The 3pσ level of BH⁵⁺ at R = 2 bohr

An electron in ℝ³ has H = −½Δ − 5/r_A − 1/r_B in atomic units, with A and B fixed 2 apart. In ξ = (r_A+r_B)/2 and η = (r_B−r_A)/2, 3pσ has axial angular momentum m = 0, one node in ξ and one node in η. We enclose the 3pσ eigenvalue E.

Bounds are rounded outwards (lower ones down, upper ones up). Gaps and percentages come from the printed numbers, unless stated otherwise.

At R = 0 the level is the 3p state of charge 6, at −2. 2sσ and 3pσ never cross, so at large R they end at −25/8 (n = 2 on A) and −25/18 (n = 3 on A), 3pσ with parabolic numbers n₁ = 1, n₂ = 1.

With E = −(1/2)p², 2r_Ar_B(H−E) splits into
X = −∂(ξ²−1)∂ + p²(ξ²−1) − 12ξ on ξ > 1 and Y = −∂(1−η²)∂ + p²(1−η²) − 8η on |η| < 1.
Let α be X's second eigenvalue, and β Y's second. Both grow with p, and they cancel at the p of 3pσ. So any p and λ with α ≥ λ ≥ −β prove E ≥ −(1/2)p², and the reverse inequalities prove the reverse.

For a lower bound take p = 1.9 and λ = −4.83, and put ν = 12/2p = 60/19 and x = 3.8(ξ−1). Expand in Laguerre functions, f = e^(−x/2) Σ cₖLₖ(x). X is the diagonal 7.6(k+1/2) − ν(ν−1) − 12, plus D†D with D = x d/dx + x/2 − 41/19. D†D is a sum of squares that link neighbouring k. Dropping the squares that reach k ≥ 3 can only lower X + 4.83. It leaves a diagonal tail ≥ 12.6 and this form, exact in the proof and rounded here:
−10.18c₀² − 2.584c₁² + 5.016c₂² + (2.158c₀ + c₁)² + (1.158c₁ + 2c₂)².
Gaussian elimination, here and below on the exact form, gives the pivots −5.53 (c₀), 0.599 (c₁), 0.0578 (c₂). Each negative one counts an eigenvalue under λ, and with one negative pivot, α ≥ −4.83.

On series Σ (2l+1)uₗPₗ(η) of Legendre polynomials, Y − 4.83 has the form Σ [(2l+1)(l²+l−12.83)uₗ² + 8(l+1)(uₗ−uₗ₊₁)² + 3.61(l+1)(l+2)(uₗ−uₗ₊₂)²/(2l+3)]. Dropping the squares that reach l ≥ 7 leaves a tail ≥ 43.17 and this symmetric 7×7 band matrix:
l | diagonal | to l+1 | to l+2 | pivot
0 | −2.423 | −8 | −2.407 | −2.42
1 | −4.158 | −16 | −4.332 | 22.3
2 | 14.45 | −24 | −6.189 | 13.9
3 | 62.54 | −32 | −8.022 | 14.7
4 | 152.6 | −40 | −9.845 | 22.2
5 | 284.9 | −48 | – | 98.1
6 | 437.1 | – | – | 373
With one negative pivot, β ≥ 4.83 and E ≥ −(1/2)(1.9)² ≥ −1.805.

For an upper bound keep every square, but set the coefficients with k ≥ 3 or l ≥ 7 to zero, which can only raise α and β. At p = 1.89, λ = −4.9 and ν = 200/63, X + 4.9 gives
−10.22c₀² − 2.664c₁² + 4.896c₂² + (2.175c₀ + c₁)² + (1.175c₁ + 2c₂)² + (0.1746c₂)²,
with pivots −5.49 (c₀), 0.577 (c₁), −0.640 (c₂), so α < −4.9. Y − 4.9 gives Σ [(2l+1)(l²+l−12.9)uₗ² + 8(l+1)(uₗ−uₗ₊₁)² + 3.5721(l+1)(l+2)(uₗ−uₗ₊₂)²/(2l+3)]:
l | diagonal | to l+1 | to l+2 | pivot
0 | −2.519 | −8 | −2.381 | −2.52
1 | −4.413 | −16 | −4.287 | 21.0
2 | 14.01 | −24 | −6.124 | 12.9
3 | 61.92 | −32 | −7.938 | 9.63
4 | 151.8 | −40 | −9.742 | −54.4
5 | 295.6 | −48 | – | 397
6 | 505.4 | – | – | 504
With 2 negative pivots, β < 4.9 and E < −1.786.

Keeping N Laguerre and L Legendre terms, and tuning p, gives these bounds on E. The spreads are the distances between the two bounds on α, and on β, at the true p.
N | L | α spread | β spread | lower | upper | gap/(−E) | time
0 | 0 | – | – | −5.31 | none | – | 5 ms
3 | 3 | 0.001 | 3 | −2.08 | −1.65 | 24% | 7 ms
3 | 5 | 0.001 | 0.3 | −1.841 | −1.798 | 2.4% | 7 ms
3 | 7 | 0.001 | 0.001 | −1.80283 | −1.80243 | 0.022% | 7 ms
4 | 9 | 2×10⁻⁵ | 1×10⁻⁶ | −1.8025274 | −1.8025245 | 0.00016% | 7 ms
5 | 9 | 7×10⁻⁷ | 1×10⁻⁶ | −1.80252587 | −1.80252560 | 1.5×10⁻⁵% | 7 ms
6 | 11 | 4×10⁻⁸ | 3×10⁻¹⁰ | −1.8025256485 | −1.8025256424 | 3.4×10⁻⁷% | 7 ms
The first row, with no squares, solves 6p + 6/p − 36/p² = 18. With long cuts but one whole group of squares omitted, the bound is −3.86 without 8(1−η) (114% too low), −2.32 without p²(1−η²) (29% too low) and −2.12 without D†D (18% too low).

Uncertified, the eigenfunctions of X and Y for 3pσ have ⟨ξ⟩ = 1.808, ⟨ξ²⟩ = 3.850, ⟨η⟩ = 0.230 and ⟨η²⟩ = 0.283. So ⟨1/r_A⟩ = (1.808 + 0.230)/(3.850 − 0.283) = 0.571, ⟨1/r_B⟩ = (1.808 − 0.230)/(3.850 − 0.283) = 0.442. Their unrounded values give ⟨−½Δ⟩ = 1.50 and, by the virial theorem, dE/dR = 0.15.

Stretching BH⁵⁺ in 3pσ, cuts that reach a gap of 0.01% before rounding give:
R | p | N | L | E
1 | 1.0 | 3 | 6 | [−2.0139, −2.0137]
2 | 1.9 | 4 | 8 | [−1.8026, −1.8025]
3 | 2.8 | 4 | 9 | [−1.6890, −1.6889]
5 | 4.4 | 4 | 10 | [−1.5802, −1.5800]
8 | 7.0 | 3 | 13 | [−1.5116, −1.5114]
15 | 13 | 3 | 16 | [−1.4553, −1.4551]
At R = 1 the level is below both its limits, so neither −2 nor −25/18 bounds it from below.